5 + 5 unequal charges on the sphere S³ with the logarithmic repulsion −ln r

10 classical particles lie on the unit sphere in ℝ⁴: 5 of kind A with charge q = 1 and 5 of kind B with charge q = 10. A pair at chord distance r has the energy qq′ times −ln r. Enclose the lowest total energy E₀.

Bounds are rounded outwards (lower ones down, upper ones up). Unless stated otherwise, gaps come from the printed bounds, and shares of the gap are rounded so that they add up.

With t = x·y = 1 − r²/2, two unit charges have f(t) = −½ ln(2 − 2t). The zonal polynomials of S³ are P₁ = t, P₂ = (4t² − 1)/3, P₃ = 2t³ − t, P₄ = (16t⁴ − 12t² + 1)/5, … By the addition theorem, Σ_ij z_i z_j P_k(t_ij) ≥ 0 for any weights z.

First take z = q. Then any h = Σ c_k P_k ≤ f with c₁, c₂, … ≥ 0 gives E₀ ≥ [3025c₀ − 505h(1)]/2, as Σq = 55 and Σq² = 505. That is the Delsarte–Yudin problem for M = 605/101 ≈ 5.99 equal particles. If their low multipoles vanished, a particle's partners would have Σ t^j = M⟨t^j⟩ − 1, with the uniform average ⟨t^j⟩, that is −1, 0.4975, −1, … The best h of degree m touches f at the nodes t of their Gauss or Radau rule, with weights w, and proves 252.5 Σ w f. The table uses the unrounded t and w.
m | t (w) | f(t) | lower bound
1 | −0.200 (4.99) | −0.4379 | −551.8
2 | −1 (0.43), −0.126 (4.56) | −0.6931, −0.4059 | −542.25

A single h touches f at the same t for all pairs, whatever their charges. Instead give pairs of the kinds a and b their own h_ab = c_ab + Σ G_k[a, b] P_k ≤ f. If the matrices G_k are positive semidefinite, each multipole term T_k = ½ Σ_ij q_i q_j G_k[a_i, a_j] P_k(t_ij) is nonnegative, and E is a constant plus Σ_pairs qq′(f − h_ab) + Σ T_k. A certificate of degree 3, checked in interval arithmetic, is
h_AA = −0.28728 + 0.6414 P₁ + 0.303 P₂ + 0.2333 P₃
h_AB = −0.29333 + 0.5461 P₁ + 0.1678 P₂ + 0.0216 P₃
h_BB = −0.31915 + 0.465 P₁ + 0.093 P₂ + 0.002 P₃
The G_k pass an exact positivity test, with determinants 2.6×10⁻⁵, 2.2×10⁻⁵, 4.0×10⁻⁸. The constant is qq′c_ab for each pair, less ½q² Σ_k G_k[a, a] for each particle:
E₀ ≥ 10 × (−0.28728) + 250 × (−0.29333) + 1000 × (−0.31915) − 2.5 × 1.1777 − 250 × 0.56 = −538.29955.

Semidefinite programs give the best certificates. The middle columns are the dual optimum's nearest shell with at least 0.05 partners, as t (partners), and are uncertified.
degree | A around A | A around B | B around B | lower bound | seconds
1 | 0.136 (4) | −0.037 (5) | −0.244 (4) | −549.9 | 0.05
2 | 0.459 (4) | 0.176 (3.97) | −0.229 (3.94) | −538.911 | 0.08
3 | 0.697 (2.05) | 0.178 (4.09) | −0.229 (3.92) | −538.246 | 0.1
4 | 0.727 (1.35) | 0.206 (4) | −0.234 (3.94) | −538.0155 | 0.1
7 | 0.727 (1.36) | 0.206 (4) | −0.234 (3.94) | −538.0155 | 0.2
14 | 0.727 (1.36) | 0.206 (4) | −0.234 (3.94) | −538.0155 | 0.5

The best of 800 numerical descents has its nearest pairs in these ranges (up to four in a row).
pairs | t (partners) | energy of all such pairs
A around A | −0.25 (4) | −4.58145
A around B | 0.25 (4), −1 (1) | −75.20387
B around B | −0.25 (4) | −458.14537
So −538.0155 ≤ E₀ ≤ −537.9306. Relative to the correlation energy (the 222.9 saved over random positions), the gap is 1.9% with a single h of degree 2, and with matrices 5.4% at degree 1, 0.44% at 2, 0.14% at 3, 0.038% at 4, 0.038% at 7 and 0.038% at 14.

From unrounded values, the last gap comes from f − h on AB pairs (73%), f − h on BB pairs (14%), T₃ (8%), T₄ (5%) and other terms, each no larger (under 1% in all). In the degree-14 certificate, the top eigenvectors of G₁, G₂, …, times the charges, weight a B 8.51, 5.34, 0.92, −0.88 times as much as an A, against the charge ratio 10.